Does a stack of six dielectric layers reflect at every angle up to 45°?

An infinite stack of period 1 has thicknesses d = 0.2, 0.05, 0.35, 0.25, 0.05 and 0.1 and permittivities ε = 10, 12.5, 2, 12.5, 20 and 4. Let ν be the period over the vacuum wavelength, and λ = (2πν)². Light that has angle θ in vacuum obeys −(p u′)′ = λ w u, with p = 1 and w = ε − sin²θ for TE waves, or p = 1/ε and w = 1 − sin²θ/ε for TM waves. The first gap runs from ν₁ to ν₂. Is any frequency in it for both polarizations and all θ ≤ 45°?

Bounds are rounded outwards (lower ones down, upper ones up). Percentages come from the printed numbers.

As θ grows w falls, so by min–max every edge rises, and only ν₂ at 0° and ν₁ at 45° matter. At 0° the two polarizations have the same bands, so start there with TE. The edges are the two lowest antiperiodic eigenvalues λⱼ = 1/xⱼ, and by Hadamard's theorem the period's transfer matrix has (2 + tr T)/4 = Π(1 − λxⱼ). A layer with r = d/p, m = wd and φ² = λrm multiplies (u, pu′) by [[cos φ, r sin φ/φ], [−λm sin φ/φ, cos φ]]. The running product T is a power series with exact rational coefficients, shown here cut short and rounded:

through layer | r | m | T₁₁ | T₁₂ | T₂₁ | T₂₂
1 | 0.2 | 2 | 1 − 0.2λ + 0.0066667λ² | 0.2 − 0.013333λ | −2λ + 0.13333λ² | 1 − 0.2λ + 0.0066667λ²
2 | 0.05 | 0.625 | 1 − 0.315625λ + 0.017020λ² | 0.25 − 0.026719λ | −2.625λ + 0.29284λ² | 1 − 0.340625λ + 0.018817λ²
3 | 0.35 | 0.7 | 1 − 1.3569λ + 0.19819λ² | 0.6 − 0.19085λ | −3.325λ + 0.86392λ² | 1 − 0.638125λ + 0.088893λ²
4 | 0.25 | 3.125 | 1 − 2.5788λ + 1.0779λ² | 0.85 − 0.61731λ | −6.45λ + 6.8099λ² | 1 − 2.9038λ + 1.2042λ²
5 | 0.05 | 1 | 1 − 2.9263λ + 1.4856λ² | 0.9 − 0.78417λ | −7.45λ + 9.5582λ² | 1 − 3.7788λ + 1.9012λ²
6 | 0.1 | 0.4 | 1 − 3.6913λ + 2.5050λ² | 1 − 1.1807λ | −7.85λ + 10.880λ² | 1 − 4.1588λ + 2.2930λ²

The full, unrounded product has
(2 + tr T)/4 ≈ 1 − 1.9625 λ + 1.19949 λ² − 0.283212 λ³ + 0.0352540 λ⁴ − 0.00270843 λ⁵ + …

The xⱼ are the Green's operator's eigenvalues, all positive, and Newton's identities give its traces sₙ = Σ xⱼⁿ:
s₁ = Σr Σm/4 = 1×7.85/4 = 1.9625
s₂ ≈ 1.9625 s₁ − 1.19949 × 2 ≈ 1.45243
s₃ ≈ 1.9625 s₂ − 1.19949 s₁ + 0.283212 × 3 ≈ 1.34603
s₄ ≈ 1.9625 s₃ − 1.19949 s₂ + 0.283212 s₁ − 0.0352540 × 4 ≈ 1.31420
s₅ ≈ 1.9625 s₄ − 1.19949 s₃ + 0.283212 s₂ − 0.0352540 s₁ + 0.00270843 × 5 ≈ 1.32027

Since x₁ ≤ s₁, ν₁ ≥ 0.113 (Lyapunov, Krein). The ratio sₙ/sₙ₋₁ bounds x₁ from below, being a weighted mean of the xⱼ. Likewise the roots of (s₃ − xs₂)(s₅ − xs₄) = (s₄ − xs₃)² are Ritz values, and bound x₁ and x₂ from below. From these s₂ to s₅, x² − 1.5327x + 0.51555 ≈ 0, so x₁ ≥ 1.0341 and x₂ ≥ 0.498. Each leaves less of s₅ for the other: x₁⁵ + x₂⁵ ≤ s₅, with x₂ ≤ x₁, gives x₁ ≤ 1.0522 and x₂ ≤ 0.673. The exact traces confirm all four. Without rounding, in terms of ν = 1/(2π√x), and ending at other traces, against a true gap of about 0.05236 (uncertified, from the roots of 2 + tr T):

last trace | ν₁ | ν₂ | share of the gap proved
1 | ≥ 0.113 | ≥ 0.160 | none
2 | [0.144, 0.186] | ≥ 0.172 | none
3 | [0.151, 0.166] | ≥ 0.175 | 17.2%
4 | [0.1538, 0.1601] | [0.180, 0.371] | 38.0%
5 | [0.1551, 0.1566] | [0.194, 0.226] | 71.4%
6 | [0.15557, 0.15571] | [0.2047, 0.2103] | 93.6%
7 | [0.155621, 0.155633] | [0.20744, 0.20832] | 98.9%
8 | [0.1556251, 0.1556262] | [0.20789, 0.20804] | 99.8%
9 | [0.1556255, 0.1556257] | [0.207970, 0.207992] | 99.97%

For TM at 45°:

through layer | r | m | T₁₁ | T₁₂ | T₂₁ | T₂₂
1 | 2 | 0.19 | 1 − 0.19λ + 0.0060167λ² | 2 − 0.12667λ | −0.19λ + 0.012033λ² | 1 − 0.19λ + 0.0060167λ²
2 | 0.625 | 0.048 | 1 − 0.32375λ + 0.017019λ² | 2.625 − 0.27854λ | −0.238λ + 0.024243λ² | 1 − 0.301λ + 0.015464λ²
3 | 0.7 | 0.2625 | 1 − 0.582225λ + 0.070243λ² | 3.325 − 0.75185λ | −0.5005λ + 0.13913λ² | 1 − 1.0819λ + 0.13875λ²
4 | 3.125 | 0.24 | 1 − 2.5213λ + 0.94231λ² | 6.45 − 5.7704λ | −0.7405λ + 0.49655λ² | 1 − 2.2549λ + 0.84810λ²
5 | 1 | 0.04875 | 1 − 3.2862λ + 1.5064λ² | 7.45 − 8.1907λ | −0.78925λ + 0.63791λ² | 1 − 2.5938λ + 1.1870λ²
6 | 0.4 | 0.0875 | 1 − 3.6194λ + 1.8210λ² | 7.85 − 9.3609λ | −0.87675λ + 0.93977λ² | 1 − 3.2631λ + 1.9530λ²

The full, unrounded product has
(2 + tr T)/4 ≈ 1 − 1.720621875 λ + 0.94349079 λ² − 0.20181907 λ³ + 0.022825442 λ⁴ − 0.0015947793 λ⁵ + …

s₁ = Σr Σm/4 = 7.85×0.87675/4 = 1.720621875
s₂ ≈ 1.720621875 s₁ − 0.94349079 × 2 ≈ 1.0735581
s₃ ≈ 1.720621875 s₂ − 0.94349079 s₁ + 0.20181907 × 3 ≈ 0.82925387
s₄ ≈ 1.720621875 s₃ − 0.94349079 s₂ + 0.20181907 s₁ − 0.022825442 × 4 ≈ 0.66989271
s₅ ≈ 1.720621875 s₄ − 0.94349079 s₃ + 0.20181907 s₂ − 0.022825442 s₁ + 0.0015947793 × 5 ≈ 0.55560310

From these s₂ to s₅, x² − 1.300073x + 0.3802288 ≈ 0, so x₁ ≥ 0.85575 and x₂ ≥ 0.444. Then x₁ ≤ 0.88352 and x₂ ≤ 0.627. The exact traces confirm all four. Without rounding, in terms of ν = 1/(2π√x), and ending at other traces, against a true gap of about 0.044954:

last trace | ν₁ | ν₂ | share of the gap proved
1 | ≥ 0.121 | ≥ 0.171 | none
2 | [0.156, 0.202] | ≥ 0.185 | none
3 | [0.164, 0.182] | ≥ 0.187 | 11.1%
4 | [0.1673, 0.1763] | [0.191, 0.425] | 32.7%
5 | [0.1693, 0.1721] | [0.201, 0.239] | 64.3%
6 | [0.17021, 0.17055] | [0.2115, 0.2184] | 91.1%
7 | [0.170333, 0.170365] | [0.2146, 0.2158] | 98.4%
8 | [0.1703442, 0.1703472] | [0.21520, 0.21537] | 99.8%
9 | [0.1703452, 0.1703456] | [0.215285, 0.215309] | 99.97%

So ν₁ at 45° lies in [0.1703452, 0.1703456] for TM, and nine traces likewise put it in [0.15950, 0.15951] for TE, against [0.207970, 0.207992] for ν₂ at 0°. Hence 0.1703456 < ν < 0.207970 is in the gap throughout, which is 72% of the gap proved at 0°.